Inner projections for two particles on a 3-sphere, with softened dipolar repulsion

Two spin-½ fermions on the surface of a 3-sphere in ℝ⁴ have H = −½(∇₁² + ∇₂²) + V, with V = 5/(1 + r³) along the chord r, for unit radius. E is the lowest level of symmetry ³Dᵉ, whose states are functions of r times x₁y₁ − x₂y₂.

Bounds are rounded outwards (lower ones down, upper ones up). Gaps come from the printed numbers.

Write the state as f(r) times the free state with orbital momenta 0 and 2. On f, H = 4 + K + V, and means ⟨…⟩ have the weight r⁴(4 − r²)^(3/2) on [0, 2]. Here Krᵏ = ¼k(k + 8) rᵏ − k(k + 3) rᵏ⁻², so Kr² = −10 + 5r² and Kr³ = −18r + (33/4)r³. Its levels are 0, 5, 12, … ⟨Krᵏ⟩ = 0 and ⟨r⟩ = μ = (4096/945)/π ≈ 1.379680 give ⟨r²⟩ = 2, ⟨r³⟩ = (24/11)μ, ⟨r⁴⟩ = 14/3, ⟨r⁵⟩ = (768/143)μ, ⟨r⁶⟩ = 12, ⟨r⁷⟩ = (2048/143)μ, ⟨r⁸⟩ = 33 and ⟨r⁹⟩ = (98304/2431)μ.

Schwarz's inequality gives V ≥ |g⟩⟨g|/⟨g²/V⟩ for any g. Choosing g = (K − ε)f makes this weaker repulsion solvable: it lifts as many of K's levels above ε as the quadratic form G = ⟨fg⟩ + ⟨g²/V⟩ has negative directions. Try f = 1, with Kf = 0 and 1/V = (1 + r³)/5:
⟨(1 + r³)f²⟩ = ⟨1 + r³⟩ = 1 + (24/11)μ.
So G ≈ 0.80204ε² − ε, negative from 0 to 1.247. Hence E − 4 ≥ 1.246.

At ε = 1.442, one level must be lifted:
f = 1 + 0.49r² − 0.1r³
g = −6.342 + 1.8r + 1.74342r² − 0.6808r³
⟨fg⟩ ≈ ⟨−6.342 + 1.8r − 1.36416r² + 0.8354r³ + 0.6742758r⁴ − 0.507934r⁵ + 0.06808r⁶⟩ ≈ −3.87225
⟨g²/V⟩ ≈ ⟨8.0441928 − 4.56624r − 3.7747079r² + 11.026509r³ − 4.4485133r⁴ − 4.249476r⁵ + 3.0750136r⁶ + 0.11772666r⁷ − 0.47476813r⁸ + 0.092697728r⁹⟩ ≈ 3.87038.
G ≈ −0.00187 < 0, so E − 4 ≥ 1.442. Bazley's projection on 1, 2, 4, 8 and 16 of K's eigenfunctions gives 1.246, 1.429, 1.442892, 1.44291968 and 1.442920235.

Building f from the first n of 1, r², r³, …, with Rayleigh–Ritz in the same, encloses E − 4. Gaps are relative to V's shift of this level, about 1.44.
n | lower | upper | gap | time
2 | 1.429 | 1.445 | 1.1% | 10 ms
3 | 1.44278 | 1.44293 | 0.010% | 10 ms
4 | 1.44279 | 1.44293 | 0.0097% | 10 ms
6 | 1.4429190 | 1.4429203 | 9.0×10⁻⁵% | 30 ms
8 | 1.442920202 | 1.442920237 | 2.4×10⁻⁶% | 40 ms
So, with Bazley's lower bound, 5.442920235 ≤ E ≤ 5.442920237.